Rotational levels of ²⁴Mg¹⁹⁷Au up to J = 80

For the ²Σ⁺ state of ²⁴Mg¹⁹⁷Au, with electron spin ignored, let ρ = r/(2.451 Å) > 0 be the scaled bond length and z = 1 − 1/ρ. At rotational quantum number J, in cm⁻¹,

H_J = 0.1312(−d²/dρ² + J(J + 1)/ρ²) + V, V = 170800z² − 177000z³ − 230000z⁴ − 1297000z⁵ + 8700000z⁶.

The constant B = 0.1312 belongs to the reduced mass 21.381 u. V was fitted to CCSD(T)/def2-TZVPP energies from 2.22 to 2.90 Å (rms error 2 cm⁻¹ about its unrounded minimum) and made to keep a single well outside that range; the rounded numbers define H_J.

Bound the lowest eigenvalue E(J) for J ≤ 80, and the rotational constant B₀ = 0.1312⟨1/ρ²⟩ of the J = 0 state. All claims are about this model, not about experiment.

Bounds, including the coefficients of linear ones, the range of B₀'s percentage change and any figure marked "at least", are rounded outwards (lower ones down, upper ones up). Gaps and percentages come from the printed numbers.

By Sturm's theorem V ≥ 126160(z − 0.0003)² − 0.05 for all z < 1. The right side is Kratzer's potential, 126160/ρ² − 252244.3/ρ + 126084.3. Its 1/ρ² term joins the centrifugal one, leaving a Coulomb problem at any J. With g = 126160/0.1312 = 961585.366 and n = ½ + √(g + (J + ½)²),

E(J) ≥ 126160·0.9997²·(1 − g/n²) − 0.05.

At J = 0, n = 981.104719 and E ≥ 128.4; at J = 80, n = 984.403255 and E ≥ 971.1. The curve 126000(z − 0.0003)² − 1, also under V and with its own g = 960365.854, gives a lower bound β on the next level when n is raised by 1.

Trial functions ρ^p exp(−bρ) have rational moments. For J = 0 take p = 1138.8 and b = 1137, so that (2277.6 − k)⟨zᵏ⁺¹⟩ = (3.6 − 2k)⟨zᵏ⟩ + k⟨zᵏ⁻¹⟩ and ⟨z⟩ = 0.00158, ⟨z²⟩ = 0.000440362, ⟨z³⟩ = 1.312×10⁻⁶, ⟨z⁴⟩ = 5.794×10⁻⁷, ⟨z⁵⟩ = 1.19×10⁻⁹ and ⟨z⁶⟩ = 1.27×10⁻⁹. The kinetic energy is 0.1312·1137²/2276.6 = 74.5020 and ⟨V⟩ = 75.2139 − 0.2322 − 0.1333 − 0.0015 + 0.0111. The sum ε, rounded up below, is an upper bound, and with the variance σ² Temple's lower bound is ε − σ²/(β − ε).

J | Kratzer's bound | p | b | ε | σ² | β | Temple's bound
0 | 128.4 | 1138.8 | 1137 | 149.360 | 17.0 | 383.6 | 149.287
20 | 183.4 | 1138.16 | 1136 | 204.298 | 17.0 | 438.4 | 204.224
40 | 342.8 | 1137.2 | 1134 | 363.675 | 17.1 | 597.3 | 363.601
60 | 605.8 | 1135 | 1130 | 626.900 | 17.2 | 859.5 | 626.825
80 | 971.1 | 1132.46 | 1125 | 992.993 | 17.4 | 1223.7 | 992.917

At J = 80 the gap between the bounds, relative to the rotational energy 843.6, is 2.6% with Kratzer's curve (200 ms) and 0.0090% with Temple's (80 ms, given β). Mixing in the powers ρ^(p−2) to ρ^(p+2) gives [992.972737, 992.972770], or 3.9×10⁻⁶% (5 ms, given β, p and b), and with ρ^(p−4) to ρ^(p+4) the gap is 1.2×10⁻⁷% (7 ms). Those nine functions give 149.341042 ≤ E(0) ≤ 149.341043, 204.278199 ≤ E(20) ≤ 204.278200, 363.655343 ≤ E(40) ≤ 363.655344, 626.880463 ≤ E(60) ≤ 626.880464 and 992.972764 ≤ E(80) ≤ 992.972765.

H_J is linear in λ = J(J + 1), so E is a minimum of linear functions and concave in λ. It lies above the chord from λ = 0 to 6480, and below the line given by the J = 0 trial function, whose ⟨1/ρ²⟩ is 2274²/(2277.6·2276.6). For all 81 values of J at once,

149.341 + 0.13019λ ≤ E(J) ≤ 149.36 + 0.130844λ.

At J = 40 (λ = 1640) this reads 362.8526 ≤ E ≤ 363.94416. The chord loses 0.80 there, against 21 for Kratzer's curve.

B₀ is the slope at λ = 0, so it lies between the slopes of the chords on either side. The operator is just as well defined for the unphysical λ = ±¼. Thirteen functions give E ≥ 149.3083316595 at λ = −¼, E ≤ 149.3410429656 at 0 and E ≥ 149.3737542587 at ¼, so 0.130845172 ≤ B₀ ≤ 0.130845225. Zero-point motion thus changes the rotational constant of ²⁴Mg¹⁹⁷Au by −0.2705% to −0.2704%. Dunham's first-order estimate, with ω = 2√(0.1312·170800) and a₁ = −177000/170800 − 2, is B + 3B²(1 + a₁)/ω = 0.13084877, too high by at least 3.5×10⁻⁶.

Concavity also makes the rigid rotor E(0) + B₀λ an upper bound. Its certified excess, beside the usual centrifugal estimate (0.1312²/170800)λ², is:

J | excess | estimate
20 | [0.017814, 0.017839] | 0.0177778
40 | [0.271780, 0.271869] | 0.271061
60 | [1.35390, 1.35411] | 1.35003
80 | [4.24499, 4.24534] | 4.2318

At J = 80 the estimate is too low by at least 0.013.

Gaps and ratios use the printed bounds unless stated. Intermediate decimals and uncertified values are each rounded from full precision.